Foreseeing from small pieces where a 2-RDM bound needs help: 6 electrons in 6 orbitals of acrylic acid with its C2–C3 bond stretched to 3.85 Å

Acrylic acid (C₃H₄O₂, SMILES C=CC(=O)O, with its heavy atoms numbered from the left), with its C2–C3 bond stretched from 1.48 to 3.85 Å. Bond lengths in Å: C1–C2 1.32; C3–O4 1.20. We keep 6 electrons in 6 localized RHF/6-31G* orbitals, and freeze the other 32. Filled in the mean field: 1 = σ(C2–C3), 2 = π(C3–O4), 3 = π(C1–C2). Empty: 4 = π*(C1–C2), 5 = π*(C3–O4), 6 = σ*(C2–C3).

H = Σ h_pq E_pq + ½ Σ (pq|rs)(E_pq E_rs − δ_qr E_ps), where E_pq = a_p†a_q + b_p†b_q, and a and b annihilate up and down electrons. Our bounds are for this finite model, defined by these rounded integrals, with h_pq = h_qp, (pq|rs) = (qp|rs) = (rs|pq) and all others zero. All energies are in millihartree.
h11 = −1842, h22 = −1968, h33 = −1523, h44 = −1235, h55 = −1577, h66 = −1614, h16 = 69, h25 = −15, h34 = 92, h45 = 2
(11|11) = 434, (11|22) = 290, (11|33) = 214, (11|44) = 219, (11|55) = 386, (11|66) = 350, (22|22) = 640, (22|33) = 110, (22|44) = 110, (22|55) = 494, (22|66) = 247, (33|33) = 462, (33|44) = 468, (33|55) = 119, (33|66) = 318, (44|44) = 501, (44|55) = 119, (44|66) = 331, (55|55) = 550, (55|66) = 280, (66|66) = 400
(12|12) = 10, (13|13) = 5, (14|14) = 6, (15|15) = 42, (16|16) = 149, (25|25) = 126, (26|26) = 6, (34|34) = 138, (36|36) = 10, (46|46) = 13, (56|56) = 17
(11|16) = −96, (11|25) = 67, (11|34) = −39, (22|16) = −90, (22|25) = −112, (22|34) = −7, (22|35) = 1, (33|16) = 104, (33|25) = 7, (33|34) = −5, (33|35) = −1, (44|16) = 111, (44|25) = 7, (44|34) = 2, (44|35) = −1, (55|16) = −144, (55|25) = 32, (55|34) = −11, (55|35) = 1, (66|16) = 36, (66|25) = 18, (66|34) = −72, (66|45) = 1
(12|15) = 20, (12|26) = −4, (12|56) = −12, (13|14) = −5, (13|15) = 1, (13|36) = 6, (13|46) = −7, (14|36) = −6, (14|46) = 8, (15|26) = −10, (15|56) = −25, (16|25) = −38, (16|34) = −36, (16|35) = −1, (25|34) = −2, (26|56) = 4, (34|45) = −1, (36|46) = −9

We want to raise a lower bound on the energy E of the lowest singlet. In a large molecule, trying every condition would be too slow. Can small pieces of it, as in the method of increments, tell us which to add? The variational 2-RDM (two-electron reduced density matrix) lower bound, or bootstrap, is a semidefinite program. Its unknowns are the one- and two-body moments (expectation values), and it minimizes ⟨H⟩ under conditions that the true state meets. The moments that it finds, the minimizer, need not be those of any state. They can be taken real, and averaged over spin rotations and the changes of orbitals' signs that leave H unchanged. We start with the sum rules ⟨N⟩ = 6, ⟨E_pq N⟩ = 6⟨E_pq⟩ and ⟨S²⟩ = 0, and with ⟨O†O⟩ ≥ 0 for every O that removes two electrons (the P condition), adds two (Q) or moves one (G). At each step we try several further conditions, and keep the cheapest that gains at least three quarters as much as the best.

For orbital 1, say, α1 = a1†a1, β1 = b1†b1, α1′ = 1 − α1, n1 = E11, m1 = 2 − n1, S1 is its spin, and z1, s1 and d1 project on zero, single and double occupation. A configuration lists the number of electrons in each orbital. The upper bound comes from a truncated configuration-interaction (CI) trial state, here CI with a fixed number of electrons in each group of orbitals (2 in {1,6}, 2 in {2,5}, 2 in {3,4}), at −6795.145. Its main configurations, with their weights rounded down, are 222000 85.8%, 022002 5.1%, 220200 3.5%, 202020 1.5%, 122001 1.3%, 112011 0.80%. We build several such states with the help of full CI, which is affordable here, and pick one with a small error. Full CI also guides the search, by showing how much is left to gain. Numbers are computed in floating point unless they are called proved. Proved bounds are rounded outwards. Unproved energies and gains can be off by 1 in their last digit, as we round them so that they add up. Working uses the printed numbers, an expectation value given without working uses the unrounded moments, and a 0 may be a small number rounded.

We group each empty orbital with the filled one with which it has the largest exchange integral (pq|pq), which gives {1,6}, {2,5} and {3,4}. A piece is a few of these groups, with the other orbitals frozen at their mean-field occupations. P, Q and G are exact for two electrons or two holes, so the error starts with pairs of groups. We compare them with the lowest singlet of each such piece that has two to four empty orbitals.
piece | filled orbitals | largest integral that excites both | gap
{1,2,5,6} | σ(C2–C3) and π(C3–O4) | (16|25) = −38 | 3.936
{1,3,4,6} | σ(C2–C3) and π(C1–C2) | (16|34) = −36 | 1.945
{2,3,4,5} | π(C3–O4) and π(C1–C2) | (25|34) = −2 | 0.003
If these errors simply added, the whole bound's would be 5.884.

Step 1. P, Q and G give −6804.415, which leaves a gap of 9.270. We show a few of the moments, rounded, in units of 10⁻⁴. We mostly pick ones that differ a lot from the trial state's, or that a test below depends on.
moment | meaning | trial state | minimizer
m1n5 | holes in σ(C2–C3) times electrons in π*(C3–O4) | 188 | 612
m2n5 | holes in π(C3–O4) times electrons in π*(C3–O4) | 879 | 1061
m3n4 | holes in π(C1–C2) times electrons in π*(C1–C2) | 1624 | 1763
m3n6 | holes in π(C1–C2) times electrons in σ*(C2–C3) | 159 | 605
n5n6 | electrons in π*(C3–O4) times electrons in σ*(C2–C3) | 188 | 603
E51² | a pair from σ(C2–C3) to π*(C3–O4) | 0 | −1083
E41E63 | electrons from σ(C2–C3) to π*(C1–C2) and from π(C1–C2) to σ*(C2–C3) | 242 | 757
Against the trial state, the minimizer changes the terms of H that move no electrons by +5.89. Among the others, it saves most on moving a pair from σ(C2–C3) to π*(C3–O4) (−4.55), then two electrons from σ(C2–C3) and π(C1–C2) to π*(C1–C2) and σ*(C2–C3) (−3.13), then a pair from σ(C2–C3) to σ*(C2–C3) (−3.04).
With K = n4 + n5 + n6 electrons excited, ⟨K(K − 1)⟩/⟨K⟩ would be 1 for double excitations alone. It is 1.11 in the trial state and 1.51 in the minimizer, whose excitations come in larger bunches.

To find the numbered tests, we scan thousands of simple inequalities at the minimizer, and pick a few that it breaks, favouring short ones with a large estimated gain.

Erdahl's T1 condition is ⟨O†O + OO†⟩ ≥ 0 for any sum O of products of three annihilators. The three-body terms cancel.
(1) This tests the spins and occupations of σ(C2–C3), π(C3–O4) and π*(C3–O4) with the T1 operators u = a1a2b5 and v = a1b2a5, writing (u,v) for ⟨u†v + vu†⟩.
(u,u) = ⟨α1α2β5 + α1′α2′β5′⟩ = ⟨½ n5 + ¼ m1m2 − ¼ m1n5 − ¼ m2n5 + ⅓ S1·S2 − ⅓ S1·S5 − ⅓ S2·S5⟩ = ½(627) + ¼(316) − ¼(612) − ¼(1061) + ⅓(−74) − ⅓(60) − ⅓(−84) ≈ −42, which is already impossible
(v,v) = ⟨α1β2α5 + α1′β2′α5′⟩ = ⟨½ n5 + ¼ m1m2 − ¼ m1n5 − ¼ m2n5 − ⅓ S1·S2 + ⅓ S1·S5 − ⅓ S2·S5⟩ = ½(627) + ¼(316) − ¼(612) − ¼(1061) − ⅓(−74) + ⅓(60) − ⅓(−84) ≈ 47
(u,v) = ⟨−a2†b5†b2a5⟩ = ⟨⅔ S2·S5⟩ = ⅔(−84) = −56
For O = 2u + v, (O,O) = 4(−42) + 47 + 4(−56) = −345, which is impossible. The trial state gives 41.

(2) An odd number of electrons in π(C1–C2), π*(C1–C2) and σ*(C2–C3) leaves a net spin. With Y = m3 − n4 − n6 + 1 and T = S3 + S4 + S6, Y + 2Tz is odd, so its square is at least 1, and averaging over rotations gives 3Y² + 4T² ≥ 3.
⟨Y²⟩ = ⟨1 + 3 m3 − n4 − n6 + 2 z3 + 2 d4 + 2 d6 − 2 m3n4 − 2 m3n6 + 2 n4n6⟩ = 10000 + 3(938) − 898 − 1533 + 2(446) + 2(415) + 2(649) − 2(1763) − 2(605) + 2(308) = 9283
⟨T²⟩ = ⟨¾ s3 + ¾ s4 + ¾ s6 + 2 S3·S4 + 2 S3·S6 + 2 S4·S6⟩ = ¾(46) + ¾(68) + ¾(235) + 2(−25) + 2(39) + 2(−52) ≈ 186
⟨3Y² + 4T² − 3⟩ = 3(9283) + 4(186) − 30000 = −1407, which is impossible. The trial state gives 0.6.

T2 is like T1, but for products of a creator followed by two annihilators. Braces limit O to some orbitals. Doublet or quartet limits O to that spin. We can ask that a few orbitals have a positive reduced density matrix, with only the electron numbers and spins that the other orbitals can complete. Its higher moments are new unknowns, shared with any other condition on those orbitals.
A condition's cost is its number of Lagrange multipliers: one for an equation or inequality, and r(r + 1)/2 for each spin block with r rows, which makes 2034 for P, Q and G. Its gain is the rise in the bound when we add it and solve again. Its gain in its piece is defined in the same way, for the piece made of its own orbitals, with the conditions kept so far that lie there.
condition | cost | gain in its piece | gain
T1 on {1,2,5,6} | 220 | 3.722 | 4.902
T1 on {1,3,4,6} | 220 | 1.617 | 2.368
quartet T2 on {1,2,5,6} | 300 | 3.722 | 3.588
quartet T2 on {2,3,4,5} | 300 | 0.002 | 0.292
density matrix of {1,3,4,6} | 860 | 1.945 | 3.155
density matrix of {2,3,4,5} | 860 | 0.003 | 0.910
We keep T1 on {1,2,5,6}, and the gap falls to 4.368.

Step 2.
moment | meaning | trial state | minimizer
m1m3 | holes in σ(C2–C3) times holes in π(C1–C2) | 159 | 583
m3n4 | holes in π(C1–C2) times electrons in π*(C1–C2) | 1624 | 1752
m3n5 | holes in π(C1–C2) times electrons in π*(C3–O4) | 44 | 422
E31E64 | electrons from σ(C2–C3) to π(C1–C2) and from π*(C1–C2) to σ*(C2–C3) | 481 | 846
E41E63 | electrons from σ(C2–C3) to π*(C1–C2) and from π(C1–C2) to σ*(C2–C3) | 242 | 761
⟨K(K − 1)⟩/⟨K⟩ is 1.46, against 1.11 in the trial state.

The negative eigenvalues of the whole T1 matrix, over spin orbitals, add up to −1610 in those units, with most weight on products of the orbitals 146 (26%), 235 (20%), 134 (11%) and 346 (10%). Those of T2 add up to −7549, led by 3†16 (7%), 4†34 (4%), 4†25 (4%) and 6†16 (4%).

(3) This tests the amplitude for moving two electrons from σ(C2–C3) and π*(C1–C2) to π(C1–C2) and σ*(C2–C3) with the T1 operators u = a3a4b6 and v = a1a4b4.
(u,u) = ⟨α3α4β6 + α3′α4′β6′⟩ = ⟨½ m3 − ¼ m3n4 − ¼ m3n6 + ¼ n4n6 + ⅓ S3·S4 − ⅓ S3·S6 − ⅓ S4·S6⟩ = ½(924) − ¼(1752) − ¼(322) + ¼(292) + ⅓(−28) − ⅓(33) − ⅓(−54) ≈ 14.2
(v,v) = ⟨α1α4β4 + α1′α4′β4′⟩ = ⟨½ m1 + d4 − ½ m1n4⟩ = ½(1455) + 413 − ½(550) = 865.5
(u,v) = ⟨a3†b6†b4a1⟩ = ⟨⅓ E31E64 + ⅙ E61E34⟩ = ⅓(846) + ⅙(−496) ≈ 199
For O = 5u − v, (O,O) = 25(14.2) + 865.5 − 10(199) = −769.5, which is impossible. The trial state gives 290.

(4) X = m3 − n4, or 2 less the electrons in π(C1–C2) and π*(C1–C2), takes integer values, so X² ≥ X.
⟨X⟩ = ⟨m3 − n4⟩ = 924 − 895 = 29
⟨X²⟩ = ⟨m3 + n4 + 2 z3 + 2 d4 − 2 m3n4⟩ = 924 + 895 + 2(431) + 2(413) − 2(1752) = 3
⟨½X(X − 1)⟩ = ½(3) − ½(29) = −13, which is impossible. The trial state gives 0.

T2′ extends T2 by letting each of its two squares add its own single annihilators, on any of the same orbitals, to O.
condition | cost | gain in its piece | gain
T1 on {2,3,4,5} | 220 | 0.002 | 0.084
quartet T2 on {1,2,5,6} | 300 | 0.000 | 0.016
density matrix of {1,2,5,6} | 860 | 0.213 | 0.299
density matrix of {1,3,4,6} | 860 | 1.945 | 1.914
density matrix of {2,3,4,5} | 860 | 0.003 | 0.572
T2′ on {1,2,5,6} | 2928 | 0.212 | 0.238
T2′ on {1,3,4,6} | 2928 | 1.866 | 1.560
The last addition has cut the gain of quartet T2 on {1,2,5,6} from 3.588 to 0.016. We keep the density matrix of {1,3,4,6}, and the gap falls to 2.454.

Step 3.
moment | meaning | trial state | minimizer
m1n4 | holes in σ(C2–C3) times electrons in π*(C1–C2) | 159 | 207
m2n4 | holes in π(C3–O4) times electrons in π*(C1–C2) | 44 | 165
n4n5 | electrons in π*(C1–C2) times electrons in π*(C3–O4) | 44 | 167
E51² | a pair from σ(C2–C3) to π*(C3–O4) | 0 | −615
E53m1 | an electron from π(C1–C2) to π*(C3–O4), times holes in σ(C2–C3) | 0 | −276

(5) This tests the amplitude for moving an electron from π(C1–C2) to π*(C3–O4) with the T1 operators u = a1a3a4 and v = a1a4a5.
(u,u) = ⟨α1α3α4 + α1′α3′α4′⟩ = ⟨½ n4 + ¼ m1m3 − ¼ m1n4 − ¼ m3n4 + ⅓ S1·S3 + ⅓ S1·S4 + ⅓ S3·S4⟩ = ½(848) + ¼(212) − ¼(207) − ¼(1624) + ⅓(−34) + ⅓(14) + ⅓(−34) = 1.25
(v,v) = ⟨α1α4α5 + α1′α4′α5′⟩ = ⟨½ m1 − ¼ m1n4 − ¼ m1n5 + ¼ n4n5 + ⅓ S1·S4 + ⅓ S1·S5 + ⅓ S4·S5⟩ = ½(1424) − ¼(207) − ¼(254) + ¼(167) + ⅓(14) + ⅓(21) + ⅓(21) ≈ 657
(u,v) = ⟨a5†a3α1′ − a5†a3α4⟩ = ⟨⅙ E53m1 − ⅙ E53n4 + ⅙ E51E13 + ⅙ E43E54⟩ = ⅙(−276) − ⅙(8) + ⅙(−196) + ⅙(33) = −74.5
For O = 13u + v, (O,O) = 169(1.25) + 657 + 26(−74.5) ≈ −1069, which is impossible. The trial state gives 649.

condition | cost | gain in its piece | gain
quartet T2 on {1,3,4,6} | 300 | 0.000 | 0.000
quartet T2 on {2,3,4,5} | 300 | 0.002 | 0.003
density matrix of {1,2,5,6} | 860 | 0.213 | 0.204
T2′ on {1,2,5,6} | 2928 | 0.212 | 0.186
T2′ on {1,3,4,6} | 2928 | 0.000 | 0.000
T2′ on {2,3,4,5} | 2928 | 0.003 | 0.014
We keep the density matrix of {1,2,5,6}, and the gap falls to 2.250.

At three of the three steps, a condition with the largest gain in its piece also gained most in the whole. But at one of those steps it shared that largest gain with one that did worse in the whole. These three additions cost 1940. Leaving out each addition in turn would lose 0.000, 1.819 and 0.204. So T1 on {1,2,5,6} could now be dropped. For comparison, P, Q and G would leave 2.985 with all of T1 at a cost of 2695, or 1.355 with all of T2′ at a cost of 30201.

For the conditions that we kept, the Lagrange multipliers write H as a constant plus terms with nonnegative expectation values (a sum-of-squares certificate, too long to print). Rounding them and the trial state, checking in exact arithmetic and rounding the result outwards proves −6797.396 ≤ E ≤ −6795.145.
Evaluating the certificate in the trial state shows where the remaining gap is, rounded so as to add up: 0.052 in P, 0.054 in Q, 0.803 in G, 0.243 in the density matrix of {1,3,4,6} and 1.098 in the density matrix of {1,2,5,6}. The other condition has under 0.001. Full CI gives −6796.260, so 1.115 of the gap is the trial state's own error.